Sum-rule bounds on the π polarizability of [CH₂CHCHCHCHCHCH₂]⁺

C₇H₉⁺ is the planar all-trans zigzag CH₂–CH–CH–CH–CH–CH–CH₂, numbered 1 to 7 in that order. Its chain bonds lie in the yz plane at ±30° to +y, with the even atoms towards +z, and all its angles are 120°. Its bonds, and their symmetric copies, are C1–C2 = 1.36, C2–C3 = 1.43, C3–C4 = 1.40 and C–H = 1.09 Å. Ĥ is the Coulomb Hamiltonian of 6 π electrons (44 more are frozen) in 7 orbitals: π₁² π₂² π₃² of Hartree–Fock (RHF) in cc-pVDZ, and the 4 virtual π combinations closest to the STO-3G space. Its rounded integrals define a finite-basis problem, not the continuum one. Energies are in Eh, with totals counted from E(RHF) = −270.042 Eh. The Fock levels are π₁ −0.650 (27% on C4), π₂ −0.584 (26% each on C2 and C6), π₃ −0.491 (28% on C4), π₄ −0.110 (32% each on C3 and C5), π₅ 0.050, π₆ 0.163 (24% each on C2 and C6) and π₇ 0.228 (22% on C4). Percentages are uncertified weights of orbitals on atoms and, below, of vectors in excitations i → a of the RHF determinant (only the largest are listed).

ψ is the lowest of 254 ¹A₁ states (in C₂v). An excited state n, at ω above it, has strength s = |⟨n|Y|ψ⟩|², where Y sums the electrons' coordinates. Bound α_yy = 2Σs/ω, and likewise α_zz, in atomic units, from the sums m_k = Σsωᵏ, which are expectation values in ψ, and a sharp floor under ω. Bounds are rounded outwards. Widths are taken from the printed bounds; other table entries, intermediate steps and diagnostics use unrounded values.

Y takes ψ into 236 excited ¹B₂ states, as 84% π₃ → π₄ and 4.2% π₂ → π₅. The lowest (81% π₃ → π₄) has ω ≥ Δ = 0.185. Both ψ and Δ come from an untimed diagonalization, and are then verified. The sums are m₀ = 15.0056, m₁ = 3.11832, m₂ = 0.769129 and m₃ = 0.260728. Putting every ω at Δ gives Unsöld's α_yy ≤ 2m₀/Δ = 30.011/0.185 ≈ 163. The mean is a₁ = m₁/m₀ = 0.20781, so by convexity α_yy ≥ 30.011/0.20781 ≈ 144. With the variance b₁² = m₂/m₀ − a₁² ≈ 0.008071, the worst case is a 2×2 matrix with elements a₁, b₁ and a* that has one level at Δ. That needs a* = 0.185 + 0.008071/(0.20781 − 0.185) ≈ 0.5388, so α_yy ≤ 30.011/(0.20781 − 0.008071/0.5388) ≈ 156. From m₃ the true element is a₂ ≈ 0.6253, and 30.011/(0.20781 − 0.008071/0.6253) ≈ 153.9 is a lower bound again. In general the sums through m_2k fix k Lanczos steps, and α_yy = 2m₀/(a₁ − b₁²/(a₂ − b₂²/…)). As the derivatives of 1/ω alternate in sign, this is too low when cut off after a_k (Gauss), and too high when closed by the a* that puts a pole at Δ (Radau):
k | a_k | b_k | a* | α_yy ≥ | ≤ | width/middle
1 | 0.2078 | 0.08984 | 0.5388 | 144 | 156 | 8.0%
2 | 0.6253 | 0.2012 | 0.6533 | 153.9 | 155.2 | 0.84%
3 | 0.9491 | 0.3513 | 0.6020 | 154.73 | 154.96 | 0.15%
4 | 1.018 | 0.4001 | 0.5704 | 154.850 | 154.908 | 0.037%
5 | 1.199 | 0.4952 | 0.5749 | 154.872 | 154.888 | 0.010%

The 5 steps take 0.7 ms. At k = 2, Gauss puts the rounded strengths 14.39 at 0.189 and 0.61 at 0.644, and Radau 13.94 at 0.185, 0.92 at 0.454 and 0.14 at 0.847. The uncertified spectrum's main lines are 14.0 at 0.186 (81% π₃ → π₄), 0.340 at 0.383 (27% π₂ → π₅) and 0.262 at 0.568 (26% π₃ → π₆). Radau's pole at Δ gives 97% of its bound, and the real level 97% of α_yy. The upper side has 21% of the unrounded slack. The oscillator strengths sum to 2m₁ = 6.24, against 6 active electrons.

Z takes ψ into 253 excited ¹A₁ states, as 36% π₁ → π₇, 31% π₂ → π₆ and 23% π₃ → π₅. The lowest (43% π₂ → π₄) has ω ≥ Δ = 0.239. Here m₀ = 2.012, so α_zz ≤ 4.023/0.239 ≈ 16.9, and then:
k | a_k | b_k | a* | α_zz ≥ | ≤ | width/middle
1 | 0.5125 | 0.1410 | 0.3117 | 7.85 | 8.97 | 13%
2 | 0.5792 | 0.2349 | 0.4452 | 8.41 | 8.59 | 2.1%
3 | 0.7336 | 0.3924 | 0.7731 | 8.505 | 8.548 | 0.50%
4 | 1.017 | 0.3739 | 0.8132 | 8.5339 | 8.5422 | 0.097%

By each table's last row, the difference α_yy − α_zz lies in [146.3298, 146.3541], and its sign is settled at k = 1. At a frequency ν < 0.185, 2/ω becomes 1/(ω − ν) + 1/(ω + ν). At k = 5, the ν² coefficient of α_yy lies in [4384.2, 4390.0], and α_yy(ν) in:
ν | k = 1 | k = 2 | k = 5
0.056 | [155, 172] | [168.5, 170.4] | [169.987, 170.029]
0.11 | [200, 240] | [231.5, 237.8] | [236.37, 236.69]
0.17 | [436, 984] | [788, 974] | [923, 957]

Changing C3–C4 from 1.40 Å, with new orbitals:
C3–C4 | Δ | m₀ | a₁ | b₁ | α_yy at k = 1 | at k = 5
1.20 Å | 0.211 | 13.09 | 0.2342 | 0.0868 | [111.7, 118.9] | [118.235, 118.248]
1.50 Å | 0.169 | 16.07 | 0.1951 | 0.0936 | [164, 181] | [179.695, 179.724]
1.70 Å | 0.135 | 18.43 | 0.1705 | 0.101 | [216, 252] | [248.85, 248.97]

So α_yy rises at each step from 1.20 Å to 1.70 Å.